Conserved strings in the cluster model in a field on a star with three arms

Each site has a spin ½ with Pauli matrices X, Y, Z, and a string is a product of these. Find the lowest eigenvalue E₀, and the next, of
  (a) H = −4X₁Z₂Z₃Z₄ − 2Z₁X₂ − 2Z₁X₃ − 2Z₁X₄ − X₁ − 2X₂ − 2X₃ − 2X₄
  (b) H = −2X₁Z₂Z₃Z₄ − 2Z₁X₂ − 2Z₁X₃ − 2Z₁X₄ − X₁ − 3X₂ − 3X₃ − 3X₄
  (c) H = −3X₁Z₂Z₃Z₄ − 2Z₁X₂ − 2Z₁X₃ − 2Z₁X₄ − X₁ − 3X₂ − 3X₃ − 3X₄
  (d) H = −2X₁Z₂Z₃Z₄ − 2Z₁X₂ − Z₁X₃ − Z₁X₄ − X₁ − 2X₂ − 3X₃ − 3X₄

Lower bounds are rounded down. Percentages come from the rounded numbers as printed.

(a) A sum Σ aP of mutually anticommuting strings squares to Σ a², so it is at least −√(Σ a²). Splitting the terms into such groups,
  −X₁ − 2Z₁X₂ ≥ −√(1 + 4) = −√5
  −2X₄ − 4X₁Z₂Z₃Z₄ ≥ −√(4 + 16) = −2√5
  −2X₂ − 2X₃ − 2Z₁X₃ − 2Z₁X₄ ≥ −8 (term by term)
and E₀ ≥ −8 − 3√5 ≥ −14.7083.

The independent strings q₁ = X₂X₃ and q₂ = X₂X₄ commute with each other and with every term, so each can be set to ±1. Since Z₁X₃ = q₁·Z₁X₂, Z₁X₄ = q₂·Z₁X₂, X₃ = q₁·X₂, X₄ = q₂·X₂,
  H = −4X₁Z₂Z₃Z₄ + (−2 − 2q₁ − 2q₂)X₂ + (−2 − 2q₁ − 2q₂)Z₁X₂ − X₁.
Here X₁Z₂Z₃Z₄ and X₂ anticommute, and Z₁X₂ and X₁ anticommute, while the two groups commute. In a sector both groups and their product are traceless, so each gives a square root with either sign.

Each row is a sector. Its lowest level is the constant, if any, minus the length of each vector of coefficients.
q₁ q₂ | coefficients of X₁Z₂Z₃Z₄, X₂ | coefficients of Z₁X₂, X₁ | lowest level
+ + | (−4, −6) | (−6, −1) | −2√13 − √37 ≈ −13.294
+ − | (−4, −2) | (−2, −1) | −3√5 ≈ −6.708
− + | (−4, −2) | (−2, −1) | −3√5 ≈ −6.708
− − | (−4, 2) | (2, −1) | −3√5 ≈ −6.708

Each choice of the q's and of the roots' signs holds one state. So E₀ = −2√13 − √37 ≈ −13.2939, with one state. The next level is −3√5, and the gap is −3√5 + 2√13 + √37 ≈ 6.5857. The first bound was 11% too low.

(b) Grouping the terms,
  −X₁ − 2Z₁X₂ ≥ −√(1 + 4) = −√5
  −3X₄ − 2X₁Z₂Z₃Z₄ ≥ −√(9 + 4) = −√13
  −3X₂ − 3X₃ − 2Z₁X₃ − 2Z₁X₄ ≥ −10 (term by term)
and E₀ ≥ −10 − √5 − √13 ≥ −15.8417.

As before,
  H = −2X₁Z₂Z₃Z₄ + (−3 − 3q₁ − 3q₂)X₂ + (−2 − 2q₁ − 2q₂)Z₁X₂ − X₁.

q₁ q₂ | coefficients of X₁Z₂Z₃Z₄, X₂ | coefficients of Z₁X₂, X₁ | lowest level
+ + | (−2, −9) | (−6, −1) | −√37 − √85 ≈ −15.302
+ − | (−2, −3) | (−2, −1) | −√5 − √13 ≈ −5.842
− + | (−2, −3) | (−2, −1) | −√5 − √13 ≈ −5.842
− − | (−2, 3) | (2, −1) | −√5 − √13 ≈ −5.842

Each choice of the q's and of the roots' signs holds one state. So E₀ = −√37 − √85 ≈ −15.3023, with one state. The next level is −√5 − √13, and the gap is −√5 − √13 + √37 + √85 ≈ 9.4607. The first bound was 3.5% too low.

(c) Grouping the terms,
  −X₁ − 2Z₁X₂ ≥ −√(1 + 4) = −√5
  −3X₄ − 3X₁Z₂Z₃Z₄ ≥ −√(9 + 9) = −3√2
  −3X₂ − 3X₃ − 2Z₁X₃ − 2Z₁X₄ ≥ −10 (term by term)
and E₀ ≥ −10 − 3√2 − √5 ≥ −16.4788.

As before,
  H = −3X₁Z₂Z₃Z₄ + (−3 − 3q₁ − 3q₂)X₂ + (−2 − 2q₁ − 2q₂)Z₁X₂ − X₁.

q₁ q₂ | coefficients of X₁Z₂Z₃Z₄, X₂ | coefficients of Z₁X₂, X₁ | lowest level
+ + | (−3, −9) | (−6, −1) | −3√10 − √37 ≈ −15.570
+ − | (−3, −3) | (−2, −1) | −3√2 − √5 ≈ −6.479
− + | (−3, −3) | (−2, −1) | −3√2 − √5 ≈ −6.479
− − | (−3, 3) | (2, −1) | −3√2 − √5 ≈ −6.479

Each choice of the q's and of the roots' signs holds one state. So E₀ = −3√10 − √37 ≈ −15.5696, with one state. The next level is −3√2 − √5, and the gap is −3√2 − √5 + 3√10 + √37 ≈ 9.0909. The first bound was 5.8% too low.

(d) Grouping the terms,
  −X₁ − 2Z₁X₂ ≥ −√(1 + 4) = −√5
  −3X₄ − 2X₁Z₂Z₃Z₄ ≥ −√(9 + 4) = −√13
  −2X₂ − 3X₃ − Z₁X₃ − Z₁X₄ ≥ −7 (term by term)
and E₀ ≥ −7 − √5 − √13 ≥ −12.8417.

As before,
  H = −2X₁Z₂Z₃Z₄ + (−2 − 3q₁ − 3q₂)X₂ + (−2 − q₁ − q₂)Z₁X₂ − X₁.

q₁ q₂ | coefficients of X₁Z₂Z₃Z₄, X₂ | coefficients of Z₁X₂, X₁ | lowest level
+ + | (−2, −8) | (−4, −1) | −3√17 ≈ −12.369
+ − | (−2, −2) | (−2, −1) | −2√2 − √5 ≈ −5.064
− + | (−2, −2) | (−2, −1) | −2√2 − √5 ≈ −5.064
− − | (−2, 4) | (0, −1) | −1 − 2√5 ≈ −5.472

Each choice of the q's and of the roots' signs holds one state. So E₀ = −3√17 ≈ −12.3693, with one state. The next level is −1 − 2√5, and the gap is −1 − 2√5 + 3√17 ≈ 6.8972. The first bound was 3.8% too low.